The first gap of the optical superlattice 0.8 cos 2x − cos 6x

An atom on the infinite line has H = −d²/dx² + V with V = 0.8 cos 2x − cos 6x, of period π, in recoil units. Bound the gap between bands 1 and 2.

Bounds are rounded outwards (lower ones down, upper ones up). Percentages, and bounds on the gap for this V, come from the printed numbers.

V is even, so by Floquet theory gap n lies between the levels aₙ and bₙ that grow out of cos nx and sin nx. Here they are a₁ and b₁, of antiperiod π. Subdividing the period proves V ≥ v = −1.43, against −1.8 from the amplitudes alone.

a₁ is the lowest level among cos x, cos 3x, cos 5x, …, where
V cos x = 0.4 cos x + 0.4 cos 3x − 0.5 cos 5x − 0.5 cos 7x
V cos 3x = 0.4 cos x − 0.5 cos 3x + 0.4 cos 5x − 0.5 cos 9x
V cos 5x = −0.5 cos x + 0.4 cos 3x + 0.4 cos 7x − 0.5 cos 11x
Twice the mean of f(H − E)g, for f and g up to cos 5x, is the matrix

  [1.4 − E, 0.4, −0.5]
  [0.4, 8.5 − E, 0.4]
  [−0.5, 0.4, 25 − E]

At E = 1.367 its pivots in Gaussian elimination (exact in sign) are 0.0330, 2.28 and −2.21. As one is negative, min–max gives a₁ < 1.367. On the omitted waves H − E ≥ q² + v − E, where q ≥ 7 is the wave number. So the Schur complement is at least the matrix minus Σ uuᵀ/(q² + v − E), with u each wave's column of couplings. For the lower bound take E = 1.36:

omitted | u | denominator
cos 7x | (−0.5, 0, 0.4) | 49 − 1.43 − 1.36 = 46.21
cos 9x | (0, −0.5, 0) | 81 − 1.43 − 1.36 = 78.21
cos 11x | (0, 0, −0.5) | 121 − 1.43 − 1.36 = 118.21

The entries that change are
(1, 1): 0.04 − 0.25/46.21 ≈ 0.03459
(1, 3): −0.5 + 0.2/46.21 ≈ −0.49567
(2, 2): 7.14 − 0.25/78.21 ≈ 7.13680
(3, 3): 23.64 − 0.16/46.21 − 0.25/118.21 ≈ 23.63442

The pivots become 0.0346, 2.51 and 1.56. As none is negative, a₁ ≥ 1.36.

b₁ is the lowest level among sin x, sin 3x, sin 5x, …, where
V sin x = −0.4 sin x + 0.4 sin 3x + 0.5 sin 5x − 0.5 sin 7x
V sin 3x = 0.4 sin x + 0.5 sin 3x + 0.4 sin 5x − 0.5 sin 9x
V sin 5x = 0.5 sin x + 0.4 sin 3x + 0.4 sin 7x − 0.5 sin 11x
Up to sin 5x the matrix is

  [0.6 − E, 0.4, 0.5]
  [0.4, 9.5 − E, 0.4]
  [0.5, 0.4, 25 − E]

At E = 0.573 its pivots are 0.0270, 3.00 and −1.19. As one is negative, b₁ < 0.573. For the lower bound take E = 0.567:

omitted | u | denominator
sin 7x | (−0.5, 0, 0.4) | 49 − 1.43 − 0.567 = 47.003
sin 9x | (0, −0.5, 0) | 81 − 1.43 − 0.567 = 79.003
sin 11x | (0, 0, −0.5) | 121 − 1.43 − 0.567 = 119.003

The entries that change are
(1, 1): 0.033 − 0.25/47.003 ≈ 0.0276812
(1, 3): 0.5 + 0.2/47.003 ≈ 0.5042550
(2, 2): 8.933 − 0.25/79.003 ≈ 8.9298356
(3, 3): 24.433 − 0.16/47.003 − 0.25/119.003 ≈ 24.4274952

The pivots become 0.0277, 3.15 and 0.185. As none is negative, b₁ ≥ 0.567.

So 0.787 ≤ a₁ − b₁ ≤ 0.8. With other numbers of waves in each sector:

waves | b₁ | a₁ | uncertainty/gap | time
1 | [0.560, 0.601] | [1.357, 1.401] | 11% | 2 ms
2 | [0.566, 0.583] | [1.359, 1.378] | 4.5% | 2 ms
3 | [0.5670, 0.5726] | [1.3607, 1.3661] | 1.4% | 2 ms
4 | [0.5672327, 0.5672424] | [1.360952, 1.360968] | 0.0032% | 2 ms
5 | [0.56723288, 0.56723387] | [1.3609529, 1.3609542] | 0.00029% | 3 ms

The gap therefore lies in [0.79371903, 0.79372132]. Against a₁ ≈ 1.360953 (from a more precise calculation), the upper bound from three waves, 1.366013, is 0.005060 too high and the lower one, 1.360799, is 0.000154 too low. Using the smallest denominator throughout would leave it 0.000162 too low. Aronszajn's projection of V − v on the same waves leaves it 0.000132 too low.

A band's Wannier function is centred on x = 0 if its two edges have the same parity, and on π/2 otherwise (Kohn, Zak). Certified with up to 24 waves, and rounded outwards:

band | bottom | top | centre
1 | a₀ ≥ −0.10 | b₁ ≤ 0.57 | π/2
2 | a₁ ≥ 1.36 | b₂ ≤ 3.93 | π/2
3 | a₂ ≥ 4.07 | a₃ ≤ 8.52 | 0

Changing one amplitude:

amplitude of cos 6x | a₁ − b₁
1 | [0.802, 0.803]
0 | [0.798, 0.799]
−0.5 | [0.795, 0.796]
−1 | [0.793, 0.794]
−2 | [0.789, 0.790]
−3 | [0.784, 0.785]